Temple's bound by hand for the lowest Pᵉ level of charges −1, −2, +8 with masses 8, 1, ∞

Particles 1, 2 and 3 have charges −1, −2, +8 and masses 8, 1, ∞, and move in continuous space. With ħ = 1,
H = p₁²/16 + p₂²/2 − 8/r₁ − 16/r₂ + 2/r₁₂,
where r₁ and r₂ are measured from particle 3.
The Pᵉ sector has L = 1 and even parity. It has no s orbitals, so its continuum starts at E∞ = −64, the 2p energy of the pair (1, 3). Enclose its lowest level E₁ with a single exponential, relative to the binding energy B = E∞ − E₁.

Bounds are rounded outwards (lower ones down, upper ones up). Gaps and the final percentages come from the printed numbers.

The next level. Removing the positive term 2/r₁₂ lowers the first levels to −96 (2p2p), −704/9 (2p3p) and −72 (2p4p). On 2p2p and 2p3p, r₁₂ has the matrix D ≈ [0.3238, −0.1079; −0.1079, 0.7863], and by Cauchy–Schwarz 1/r₁₂ is at least the operator that is D⁻¹ on them and 0 elsewhere (Bazley's projection). Adding 2D⁻¹ to their energies gives [−89.527, 0.888; 0.888, −75.557], with eigenvalues −89.58 and −75.50. 2p4p and the higher states stay put, so, rounding down, E₂ ≥ −75.6. With no level in between, (H − E₁)(H + 75.6) ≥ 0, which is Temple's E₁ ≥ ⟨H⟩ − σ²/(−75.6 − ⟨H⟩) for a state with ⟨H⟩ < −75.6 and variance σ².

An uncorrelated function. Take φ = A exp(−32r₁ − 7r₂), with wⱼ = xⱼ + iyⱼ, A = w₁z₂ − z₁w₂ and θᵢ the angle at particle i:
Hφ/φ = −88.5 − 2/r₂ + 2/r₁₂.
Here ⟨1/r₂⟩ = 3.5 and ⟨1/r₁₂⟩ ≈ 3.357015, so ⟨H⟩ ≈ −88.500000 − 7.000000 + 6.714030 = −88.78597, which rounds up to −88.7859. Also ⟨1/r₁₂²⟩ ≈ 14.64296, ⟨1/r₂²⟩ = 49/3 and ⟨1/(r₂r₁₂)⟩ ≈ 15.00177. The covariances of 1/r₂ and 1/r₁₂ are
[4.083, 3.252; 3.252, 3.373].
Weighted by the coefficients in Hφ/φ, the diagonal gives 16.332 + 13.492 and the cross terms −26.016, so σ² ≈ 3.81. Subtracting 3.81/13.1859 gives −89.075 ≤ E₁ ≤ −88.7859.

A correlated function. Take φ = A exp(−32r₁ − 7.5r₂ + 0.4r₁₂):
Hφ/φ = −92.215 − 1/r₂ + 1.1/r₁₂ + 1.6 cos θ₁ + 3 cos θ₂.
Here ⟨1/r₂⟩ ≈ 3.5584, ⟨1/r₁₂⟩ ≈ 3.3926, ⟨cos θ₁⟩ ≈ 0.22454 and ⟨cos θ₂⟩ ≈ 0.95802, so ⟨H⟩ ≈ −92.21500 − 3.55840 + 3.73186 + 0.35926 + 2.87406 = −88.80822, which rounds up to −88.8082. The covariances of 1/r₂, 1/r₁₂, cos θ₁ and cos θ₂ are
[4.2471, 3.3261, 0.20788, −0.098833; 3.3261, 3.4166, −0.019685, −0.083988; 0.20788, −0.019685, 0.19112, −0.0052492; −0.098833, −0.083988, −0.0052492, 0.0059462].
Weighted by the coefficients in Hφ/φ, the diagonal gives 4.247 + 4.134 + 0.489 + 0.054 and the cross terms −8.064, so σ² ≈ 0.860. Subtracting 0.860/13.2082 gives −88.8734 ≤ E₁ ≤ −88.8082.

For scale, a separate calculation with 91 Hylleraas terms gives −88.812742 ≤ E₁ ≤ −88.812675, whose upper end gives B ≈ 24.8. These are several choices of exp(−αr₁ − βr₂ + γr₁₂), some tuned on a coarse grid:
choice | α, β, γ | E₁ ≤ | σ² | E₁ ≥ | gap/B
hydrogenic | 32, 8, 0 | −88.4121 | 16.88 | −89.730 | 0.053
tuned for ⟨H⟩ at γ = 0 | 32, 7, 0 | −88.7859 | 3.81 | −89.075 | 0.012
tuned for Temple at γ = 0 | 32, 7, 0 | −88.7859 | 3.81 | −89.075 | 0.012
tuned for ⟨H⟩ | 32, 7.5, 0.4 | −88.8082 | 0.860 | −88.8734 | 0.0026
tuned for Temple | 32, 7.5, 0.4 | −88.8082 | 0.860 | −88.8734 | 0.0026
exact cusps | 32, 8, 8/9 | −88.78218 | 2.434 | −88.9669 | 0.0074

One more term, ψ = (1 + t f) A exp(−32r₁ − 7.5r₂ + 0.4r₁₂), with t chosen for the lower bound:
f | t | E₁ ≤ | σ² | E₁ ≥ | gap/B
r₁₂² | −0.093 | −88.8057 | 0.856 | −88.8706 | 0.0026
r₁r₂ cos θ₃ | 0.29 | −88.8092 | 0.788 | −88.8689 | 0.0024
r₂ | −0.091 | −88.8043 | 0.8276 | −88.8670 | 0.0025
(r₁₂ − r₂) | 0.11 | −88.80674 | 0.7603 | −88.8644 | 0.0023
The table leaves out f = r₁₂, (r₁ − r₂)², r₁r₂, r₁ and r₂², each of which removes under 3% of the lower bound's error. For f = (r₁₂ − r₂), in Lehmann's form, E₁ ≥ −75.6 + ‖(H + 75.6)ψ‖²/⟨ψ|H + 75.6|ψ⟩ ≈ −75.6 − (175.3173 + 1.785665t + 8.453018t²)/(13.20821 + 0.2958052t − 0.08318490t²), which at t = 0.11 is at least −88.8644.

Measured from −88.812675, that function's upper bound is 0.024% of B higher and its lower bound 0.21% lower, against 29% without repulsion. Bazley's small matrix itself gives E₁ ≥ −89.6, which is 3.2% lower.